Three-index conditions on a few orbitals: nitrogen dioxide (NO₂), (11e, 9o)

The model geometry is C2v, with these bond lengths in Å: each N–O 1.18. Angle: O1–N–O2 135°. H is the Coulomb Hamiltonian of 11 electrons in the 9 natural orbitals of a ²A₁ CASSCF/STO-3G solution, with 6 inner orbitals (3 a₁, 1 b₁, 2 b₂) kept full. This finite model is defined by its integrals in double precision, and its lower bounds say nothing about the continuum.

Orbitals (C2v labels; main atomic weights):
1 (a₁): σ(N–O); N 2s 46%, O 2p 41%
2 (a₁): in-plane π(N–O); O 2p 55%, N 2p 40%
3 (b₂): σ(N–O); O 2p 62%, N 2p 38%
4 (b₂): nonbonding; O 2p 98%
5 (a₂): nonbonding π; O 2p 100%
6 (a₁): in-plane π*(N–O); O 2p 60%, N 2p 28%
7 (b₁): π*(N–O); O 2p 56%, N 2p 44%
8 (a₁): σ*(N–O); O 2p 41%, N 2s 30%
9 (b₂): σ*(N–O); N 2p 51%, O 2p 34%

The determinant Φ with occupations |222221000⟩ and unpaired spins up lies at −201.2534 hartree. E is H's lowest doublet eigenvalue, in millihartree (mEh) from there, and −E will be called the correlation energy. On which orbitals must T1 and T2′ be imposed to mend the DQG lower bound?

Energy bounds are rounded outwards (lower ones down, upper ones up). The gaps and percentages that follow come from the printed numbers.

⟨H⟩ is linear in the one- and two-electron density matrices (the moments), so its minimum under conditions that every state obeys is a lower bound, here certified in interval arithmetic. The minimizing moments are called the optimum. With annihilators a, occupations n = a†a and their total N, ⟨B†B⟩ ≥ 0 for any linear combination B of monomials aa (D), a†a† (Q) or a†a (G). For aaa (T1) or a†aa (T2), the three-electron terms cancel in ⟨B†B + BB†⟩ ≥ 0. T2′ is ⟨B†B + CC†⟩ ≥ 0, where C is of type a†aa and B adds single annihilators to it. With S_z = S = 1/2, the sum rules are ⟨X(N↑ − 6)⟩ = ⟨X(N↓ − 5)⟩ = ⟨XS₊⟩ = 0 for X = 1 or a†a.

Full CI (1,540 ²A₁ functions) gives a state Ψ with the leading weights |222221000⟩ 0.896, |222201200⟩ 0.030, |222112100⟩ 0.026, |221211110⟩ 0.0063, |221122010⟩ 0.0041, |222111110⟩ 0.0030 and occupations 1.990, 1.986, 1.971, 1.953, 1.889, 1.040, 0.114, 0.036, 0.021. Ψ proves E ≤ −170.015 and is numerically exact, so a lower bound's gap to that is its own slack. DQG gives E ≥ −196.3 in 1.8 s, a gap of 26.285 mEh, or 15% of the correlation energy.

Restricted to k orbitals, T1 and T2′ are matrices with one row for each operator, or C(2k,3) + 2k C(2k,2) + 2k rows. The DQG optimum, with (uncertified) occupations 1.980, 1.978, 1.966, 1.933, 1.872, 1.036, 0.166, 0.040, 0.029, violates them by over 10⁻⁵ on 2 of the 36 pairs, 39 of the 84 triples and 108 of the 126 quadruples of orbitals. An eigenvalue is the least value of a condition's mean square over B with coefficients of norm 1. Each line below adds the conditions on one of the most violated sets to DQG, or on all sets of a size at once, as separate matrices.
orbitals | rows | lowest eigenvalue | E ≥ | DQG gap closed
{1,6} | 32 | −0.00053 | −196.3 | 0%
{2,6} | 32 | −0.00012 | −196.3 | 0%
{5,6,7} | 116 | −0.0030 | −196.3 | 0%
{1,3,7} | 116 | −0.0030 | −196.3 | 0%
{1,2,6} | 116 | −0.0030 | −196.2 | 0.4%
{5,6,7,8} | 288 | −0.0054 | −196.2 | 0.4%
{4,5,6,7} | 288 | −0.0052 | −196.2 | 0.4%
{1,5,6,7} | 288 | −0.0047 | −196.1 | 0.8%
{1,2,6,8} | 288 | −0.0047 | −195.2 | 4.2%
all pairs | 1152 | – | −196.3 | 0%

Now grow the best of those quadruples, 1 [σ(N–O)], 2 [in-plane π(N–O)], 6 [in-plane π*(N–O)] and 8 [σ*(N–O)], by adding each time the orbital that exposes the lowest eigenvalue. The DQG optimum violates T2′ on the set. Take B₁ = a†₂↑a₈↓a₁↓ and B₂ = a†₂↑a₆↓a₂↓ (braces are anticommutators).
rounded mean of | Ψ | DQG
{B₁†, B₁} = n₁↓(1−n₂↑)n₈↓ + (1−n₁↓)n₂↑(1−n₈↓) = n₂↑ − n₁↓n₂↑ + n₁↓n₈↓ − n₂↑n₈↓ | 0.0084 | 0.0135
{B₂†, B₂} = (1−n₂↑)n₂↓n₆↓ + n₂↑(1−n₂↓)(1−n₆↓) | 0.0030 | −0.0001
{B₁†, B₂} = [(1−n₂↑) + n₂↑]a†₁↓a†₈↓a₆↓a₂↓ = a†₁↓a†₈↓a₆↓a₂↓ | −0.0033 | −0.0045
The last column's −0.0001 for B₂ is already impossible, and the cross term makes it worse. For B = B₁ + 2B₂, ⟨B†B + BB†⟩ = 0.0135 − 4×0.0001 − 4×0.0045 = −0.0049, against 0.0072 in Ψ. With 288 rows on {1,2,6,8} (1.9 s), E ≥ −195.2: 4.2% of the DQG gap is closed.

Adding orbital 3, 4, 5, 7 or 9 would expose an eigenvalue of −0.0030, −0.0023, −0.0038, −0.0030 or −0.0023, so 5 [nonbonding π] is next. The previous optimum violates T2′ on the enlarged set. Take B₁ = a†₁↓a₈↑a₅↑, B₂ = a†₅↓a₂↑a₁↑, B₃ = a†₁↓a₆↑a₅↑ and B₄ = a†₁↓a₅↑a₁↑, with {B₁†, B₂} = {B₂†, B₃} = 0.
rounded mean of | Ψ | optimum
{B₁†, B₁} = (1−n₁↓)n₅↑n₈↑ + n₁↓(1−n₅↑)(1−n₈↑) = n₁↓ − n₁↓n₅↑ − n₁↓n₈↑ + n₅↑n₈↑ | 0.05443 | 0.06026
{B₂†, B₂} = n₁↑n₂↑(1−n₅↓) + (1−n₁↑)(1−n₂↑)n₅↓ | 0.05212 | 0.05648
{B₃†, B₃} = (1−n₁↓)n₅↑n₆↑ + n₁↓(1−n₅↑)(1−n₆↑) | 0.00712 | 0.00482
{B₄†, B₄} = n₁↑(1−n₁↓)n₅↑ + (1−n₁↑)n₁↓(1−n₅↑) | 0.00546 | 0.00212
{B₁†, B₃} = [(1−n₁↓)n₅↑ − n₁↓(1−n₅↑)]a†₈↑a₆↑ = −(n₁↓ − n₅↑)a†₈↑a₆↑ | −0.00052 | 0.00401
{B₁†, B₄} = −[(1−n₁↓)n₅↑ − n₁↓(1−n₅↑)]a†₈↑a₁↑ = (n₁↓ − n₅↑)a†₈↑a₁↑ | 0.00064 | −0.00269
{B₂†, B₄} = [n₁↑ + (1−n₁↑)]a†₁↓a†₂↑a₅↓a₅↑ = a†₁↓a†₂↑a₅↓a₅↑ | 0.00073 | 0.00445
{B₃†, B₄} = −[(1−n₁↓)n₅↑ − n₁↓(1−n₅↑)]a†₆↑a₁↑ = (n₁↓ − n₅↑)a†₆↑a₁↑ | 0.00078 | 0.00277
For B = B₁ − B₂ − 6B₃ + 9B₄, the last column gives ⟨B†B + BB†⟩ = 0.06026 + 0.05648 + 36×0.00482 + 81×0.00212 − 12×0.00401 − 18×0.00269 − 18×0.00445 − 108×0.00277 = −0.01382, against 0.72551 in Ψ. With 580 rows on {1,2,5,6,8} (2.3 s), E ≥ −194.8: 5.7% of the DQG gap is closed.

Adding orbital 3, 4, 7 or 9 would expose an eigenvalue of −0.0045, −0.0031, −0.0069 or −0.0034, so 7 [π*(N–O)] is next. The previous optimum violates T1 on the enlarged set. Take B₁ = a₅↓a₁↓a₁↑, B₂ = a₆↑a₅↓a₁↓ and B₃ = a₇↓a₇↑a₅↓.
rounded mean of | Ψ | optimum
{B₁†, B₁} = n₁↑n₁↓n₅↓ + (1−n₁↑)(1−n₁↓)(1−n₅↓) = 1 − n₁↑ − n₁↓ − n₅↓ + n₁↑n₁↓ + n₁↑n₅↓ + n₁↓n₅↓ | 0.9396 | 0.9326
{B₂†, B₂} = n₁↓n₅↓n₆↑ + (1−n₁↓)(1−n₅↓)(1−n₆↑) | 0.9363 | 0.9188
{B₃†, B₃} = n₅↓n₇↑n₇↓ + (1−n₅↓)(1−n₇↑)(1−n₇↓) | 0.0019 | 0.0017
{B₁†, B₂} = [n₁↓n₅↓ − (1−n₁↓)(1−n₅↓)]a†₁↑a₆↑ = −(1 − n₁↓ − n₅↓)a†₁↑a₆↑ | 0.0012 | 0.0043
{B₁†, B₃} = [n₅↓ + (1−n₅↓)]a†₁↑a†₁↓a₇↓a₇↑ = a†₁↑a†₁↓a₇↓a₇↑ | −0.0251 | −0.0434
{B₂†, B₃} = −[n₅↓ + (1−n₅↓)]a†₁↓a†₆↑a₇↓a₇↑ = −a†₁↓a†₆↑a₇↓a₇↑ | −0.0209 | −0.0411
For B = B₁ + B₂ + 16B₃, the last column gives ⟨B†B + BB†⟩ = 0.9326 + 0.9188 + 256×0.0017 + 2×0.0043 − 32×0.0434 − 32×0.0411 = −0.4088, against 0.8927 in Ψ.
The previous optimum violates T2′ on the enlarged set. Take B₁ = a†₇↑a₅↓a₁↓ and B₂ = a†₆↑a₇↓a₅↓.
rounded mean of | Ψ | optimum
{B₁†, B₁} = n₁↓n₅↓(1−n₇↑) + (1−n₁↓)(1−n₅↓)n₇↑ = n₇↑ + n₁↓n₅↓ − n₁↓n₇↑ − n₅↓n₇↑ | 0.9180 | 0.8899
{B₂†, B₂} = n₅↓(1−n₆↑)n₇↓ + (1−n₅↓)n₆↑(1−n₇↓) | 0.0018 | −0.0002
{B₁†, B₂} = −[n₅↓ + (1−n₅↓)]a†₁↓a†₆↑a₇↓a₇↑ = −a†₁↓a†₆↑a₇↓a₇↑ | −0.0209 | −0.0411
The last column's −0.0002 for B₂ is already impossible, and the cross term makes it worse. For B = B₁ + 13B₂, ⟨B†B + BB†⟩ = 0.8899 − 169×0.0002 − 26×0.0411 = −0.2125, against 0.6788 in Ψ. With 1,024 rows on {1,2,5,6,7,8} (2.7 s), E ≥ −194.0: 8.8% of the DQG gap is closed.

Adding orbital 3, 4 or 9 would expose an eigenvalue of −0.0048, −0.0069 or −0.0053, so 4 [nonbonding] is next. The previous optimum violates T1 on the enlarged set. Take B₁ = a₈↓a₆↓a₅↓, B₂ = a₈↓a₇↓a₄↓ and B₃ = a₇↓a₆↓a₄↓.
rounded mean of | Ψ | optimum
{B₁†, B₁} = n₅↓n₆↓n₈↓ + (1−n₅↓)(1−n₆↓)(1−n₈↓) = 1 − n₅↓ − n₆↓ − n₈↓ + n₅↓n₆↓ + n₅↓n₈↓ + n₆↓n₈↓ | 0.03852 | 0.04596
{B₂†, B₂} = n₄↓n₇↓n₈↓ + (1−n₄↓)(1−n₇↓)(1−n₈↓) | 0.02447 | 0.03024
{B₃†, B₃} = n₄↓n₆↓n₇↓ + (1−n₄↓)(1−n₆↓)(1−n₇↓) | 0.00523 | 0.00508
{B₁†, B₂} = [n₈↓ + (1−n₈↓)]a†₅↓a†₆↓a₇↓a₄↓ = a†₅↓a†₆↓a₇↓a₄↓ | −0.02918 | −0.03546
{B₁†, B₃} = [n₆↓ + (1−n₆↓)]a†₅↓a†₈↓a₇↓a₄↓ = a†₅↓a†₈↓a₇↓a₄↓ | −0.00859 | −0.01017
{B₂†, B₃} = −[n₄↓n₇↓ − (1−n₄↓)(1−n₇↓)]a†₈↓a₆↓ = (1 − n₄↓ − n₇↓)a†₈↓a₆↓ | 0.00648 | 0.00445
For B = B₁ + B₂ + B₃, the last column gives ⟨B†B + BB†⟩ = 0.04596 + 0.03024 + 0.00508 − 2×0.03546 − 2×0.01017 + 2×0.00445 = −0.00108, against 0.00564 in Ψ.
The previous optimum violates T2′ on the enlarged set. Take B₁ = a†₇↑a₆↓a₅↓, B₂ = a†₇↑a₇↓a₄↓ and B₃ = a†₆↑a₇↓a₅↓.
rounded mean of | Ψ | optimum
{B₁†, B₁} = n₅↓n₆↓(1−n₇↑) + (1−n₅↓)(1−n₆↓)n₇↑ = n₇↑ + n₅↓n₆↓ − n₅↓n₇↑ − n₆↓n₇↑ | 0.0456 | 0.0525
{B₂†, B₂} = n₄↓(1−n₇↑)n₇↓ + (1−n₄↓)n₇↑(1−n₇↓) | 0.0244 | 0.0314
{B₃†, B₃} = n₅↓(1−n₆↑)n₇↓ + (1−n₅↓)n₆↑(1−n₇↓) | 0.0018 | 0.0026
{B₁†, B₂} = [(1−n₇↑) + n₇↑]a†₅↓a†₆↓a₇↓a₄↓ = a†₅↓a†₆↓a₇↓a₄↓ | −0.0292 | −0.0355
{B₁†, B₃} = −[n₅↓ + (1−n₅↓)]a†₆↑a†₆↓a₇↓a₇↑ = −a†₆↑a†₆↓a₇↓a₇↑ | 0.0000 | 0.0036
{B₂†, B₃} = −[n₇↓ + (1−n₇↓)]a†₄↓a†₆↑a₇↑a₅↓ = −a†₄↓a†₆↑a₇↑a₅↓ | 0.0001 | 0.0040
For B = B₁ + B₂ − 2B₃, the last column gives ⟨B†B + BB†⟩ = 0.0525 + 0.0314 + 4×0.0026 − 2×0.0355 − 4×0.0036 − 4×0.0040 = −0.0071, against 0.0184 in Ψ. With 1,652 rows on {1,2,4,5,6,7,8} (4.5 s), E ≥ −191.9: 17% of the DQG gap is closed.

Adding orbital 3 or 9 would expose an eigenvalue of −0.0075 or −0.0075, so 9 [σ*(N–O)] is next. With 2,496 rows on {1,2,4,5,6,7,8,9} (10 s), E ≥ −188.45: 30% of the DQG gap is closed.

Orbital 3 [σ(N–O)] comes last. With 3,588 rows on {1,2,3,4,5,6,7,8,9} (27 s), E ≥ −171.592: 94% of the DQG gap is closed, and 1.577 mEh (0.93% of the correlation energy) is left.